Choosing moments to bound the energy of an eight-site piece of the square lattice in the attractive Hubbard model

The sites, with one orbital each, lie on a square grid:

 1   2   3
 4   5   6
 7   8

The 10 nearest-neighbour bonds are 1–2–3, 4–5–6, 7–8, 1–4, 2–5, 3–6, 4–7 and 5–8. The Hamiltonian is H = −Σ tᵢⱼhᵢⱼ + U Σ nᵢ↑nᵢ↓, where hᵢⱼ = Σσ (c†ᵢσ cⱼσ + h.c.) hops along a bond. The hopping tᵢⱼ is 0.3 on the diagonals 1–5, 2–4, 2–6, 3–5, 4–8, 5–7 and 6–8, and 1 on the other bonds, with U = −6.

E₀ is the lowest energy of this finite lattice model with eight electrons. Which of 10 families of constraints raise a lower bound on it most?

Bounds are rounded outwards (lower ones down, upper ones up), and in the table of candidates, shares between 1.5% and 2% are rounded down. Unless stated otherwise, gaps and percentages come from the printed numbers.

The one-electron levels are −3.229, −1.414, −0.884, 0.373, 0.600, 1.010, 1.414 and 2.129, so eight free electrons close a shell below a gap of 0.227, at a total of −10.31. With the interaction, the best determinant found gives E₀ ≤ −27.122, and a Lanczos vector of spin 0 over 4900 determinants gives E₀ ≤ −27.893. Their difference, 0.771, serves as the correlation energy.

A ground state makes the matrix ⟨A†B⟩ positive semidefinite for A, B in any list of operators, and has ⟨A†(Σnᵢ − 8)⟩ = 0, so the least ⟨H⟩ under these conditions is a lower bound. The first list has 1, cᵢσ, nᵢ, nᵢ↑nᵢ↓, cᵢ↑cᵢ↓, the spins Sᵢ and their adjoints. Averaging over spin rotations and the symmetry (2↔4, 3↔7, 6↔8) leaves 119 unknown moments, and the bound is −34.307, which up to rounding is the free value plus U for four pairs. No state has the optimal moments found. They make site 5 empty, single and double with probabilities p₀ = 0.461, p₁ = 0.000 and p₂ = 0.539, for which Cauchy–Schwarz limits √(⟨h₂₅⟩² + ⟨h₄₅⟩² + ⟨h₅₆⟩² + ⟨h₅₈⟩²) to √(8p₁)(√p₀ + √p₂) = 0.00, yet they have √(0.449² + 0.449² + 1.204² + 1.204²) = 1.82.

At site 1 the equations of motion are
  [c₁↑, H] = −c₂↑ − c₄↑ − 0.3c₅↑ − 6n₁↓c₁↑,
  [n₁↓c₁↑, H] = −6n₁↓c₁↑ − (n₁↓c₂↑ − S⁻₁c₂↓ + c†₂↓c₁↑c₁↓) − (n₁↓c₄↑ − S⁻₁c₄↓ + c†₄↓c₁↑c₁↓) − 0.3(n₁↓c₅↑ − S⁻₁c₅↓ + c†₅↓c₁↑c₁↓).
They suggest some of these 10 candidates, each taken together with adjoints, spin-rotated images and i ↔ j:
- Hubbard operators: nᵢ↓cᵢ↑ on the 8 sites
- spin-flip hops: c†ᵢ↑cⱼ↓ on the 10 nearest-neighbour bonds
- triplet pairs: cᵢ↑cⱼ↑ on the 10 nearest-neighbour bonds
- spin-dressed electrons: Sᶻᵢcⱼ↑ + S⁻ᵢcⱼ↓ on the 10 nearest-neighbour bonds
- charge-dressed electrons: nᵢcⱼ↑ on the 10 nearest-neighbour bonds
- pair-dressed holes: c†ⱼ↓cᵢ↑cᵢ↓ on the 10 nearest-neighbour bonds
- exchange operators: Sᵢ·Sⱼ on the 10 nearest-neighbour bonds
- distant pair dressings: c†ₖ↓cᵢ↑cᵢ↓ on the 11 pairs i, k two bonds apart
- two-site density matrices: ρ ⪰ 0 on the 10 nearest-neighbour bonds
- stationarity conditions: ⟨[H, A†B]⟩ = 0, true of any eigenstate, for A and B of the form cᵢ↑ or nᵢ↓cᵢ↑

Each round tries every candidate left. The table gives the share of the remaining gap that it closes, and the best is kept. A row ends when its family is kept. Nothing tried in round 6 reaches 2%, so we stop there. Figures for sets whose bounds aren't printed use unrounded values.

candidate | round 1 | round 2 | round 3 | round 4 | round 5 | round 6
Hubbard operators | 84%
spin-flip hops | 46% | 0% | 0% | 0% | 0% | 0%
triplet pairs | 0% | 0% | 0% | 0% | 0% | 0%
spin-dressed electrons | 44% | 12% | 19% | 13% | 11%
charge-dressed electrons | 0% | 25%
pair-dressed holes | 0% | 13% | 58%
exchange operators | 0% | 0% | 0% | 0% | 0% | <0.1%
distant pair dressings | 0% | 10% | 29% | 30%
two-site density matrices | 31% | 0% | 0% | 0% | <0.1% | 0%
stationarity conditions | 0% | 0.2% | 1% | 1% | 1% | 1.5%

round | added | moments | largest block | seconds for the kept set | E₀ ≥ | gap/correlation energy
1 | Hubbard operators | 164 | 10 | 0.07 | −28.948 | 137%
2 | charge-dressed electrons | 370 | 20 | 0.2 | −28.683 | 102%
3 | pair-dressed holes | 692 | 30 | 0.5 | −28.226 | 43%
4 | distant pair dressings | 1149 | 42 | 1.8 | −28.126 | 30%
5 | spin-dressed electrons | 1681 | 52 | 3.7 | −28.101 | 27%

The pair-dressed holes work together with the charge-dressed electrons: they raise the bound by 0.134 in round 2, but by 0.457 in round 3. Once the Hubbard operators are in, the gain from spin-flip hops falls from 2.972 to under 0.001. Leaving one family out of the final set multiplies its gap by 12 (Hubbard operators), 2.6 (charge-dressed electrons), 2.2 (pair-dressed holes), 1.41 (distant pair dressings) and 1.12 (spin-dressed electrons).

Here are some uncertified moments of the optima found, beside the symmetry-averaged trial state's. Spin correlations are left out where the energy needn't fix them yet.

moment | round 1 | round 2 | round 5 | trial state
⟨n₁⟩ | 1.122 | 1.078 | 1.119 | 1.195
⟨n₂⟩ | 0.932 | 0.938 | 0.897 | 0.849
⟨n₃⟩ | 1.059 | 1.064 | 1.117 | 1.156
⟨n₅⟩ | 0.864 | 0.907 | 0.845 | 0.913
⟨n₆⟩ | 1.016 | 1.006 | 1.003 | 0.941
⟨n₁↑n₁↓⟩ | 0.507 | 0.485 | 0.502 | 0.540
⟨n₂↑n₂↓⟩ | 0.400 | 0.402 | 0.379 | 0.357
⟨n₃↑n₃↓⟩ | 0.477 | 0.479 | 0.505 | 0.525
⟨n₅↑n₅↓⟩ | 0.358 | 0.377 | 0.343 | 0.381
⟨n₆↑n₆↓⟩ | 0.455 | 0.451 | 0.446 | 0.416
⟨h₁₂⟩ | 0.808 | 0.782 | 0.761 | 0.729
⟨h₂₃⟩ | 0.770 | 0.776 | 0.698 | 0.665
⟨h₂₅⟩ | 0.575 | 0.580 | 0.505 | 0.482
⟨h₃₆⟩ | 0.841 | 0.808 | 0.746 | 0.749
⟨h₅₆⟩ | 0.717 | 0.724 | 0.686 | 0.652
⟨S₁·S₂⟩ | – | – | −0.036 | −0.037
⟨S₂·S₃⟩ | – | – | −0.032 | −0.032
⟨S₂·S₅⟩ | – | – | −0.018 | −0.020
⟨S₃·S₆⟩ | – | – | −0.036 | −0.038
⟨S₅·S₆⟩ | – | – | −0.031 | −0.031

With the multipliers checked in interval arithmetic, the families kept give −28.101 ≤ E₀ ≤ −27.893. For other values of U, here is the bracket with the first list and Hubbard operators, and the share of it that one more family closes.

U | −8 | −2 | 1 | 2 | 4 | 8 | 16
E₀ ≤ | −35.106 | −15.132 | −8.357 | −6.965 | −4.998 | −3.025 | −1.632
E₀ ≥ | −36.141 | −15.697 | −8.764 | −7.663 | −6.040 | −4.129 | −2.437
spin-flip hops | 0% | 0% | 0% | 0% | 0% | 0% | 0%
triplet pairs | 0% | 0% | 0% | 0% | 0% | 0% | 0%
spin-dressed electrons | 11% | 16% | 48% | 57% | 57% | 57% | 58%
charge-dressed electrons | 25% | 22% | 7% | 10% | 13% | 14% | 12%
pair-dressed holes | 14% | 8% | 3% | 4% | 4% | 4% | 3%
exchange operators | 0% | 0% | 0% | 0% | 0% | 0% | 0%
distant pair dressings | 9% | 15% | 13% | 8% | 4% | 1% | 1%
two-site density matrices | 0% | 0% | 0% | 0% | 0% | 0% | 0%
stationarity conditions | 0.1% | <0.1% | 0% | 0% | 0% | 0% | 0%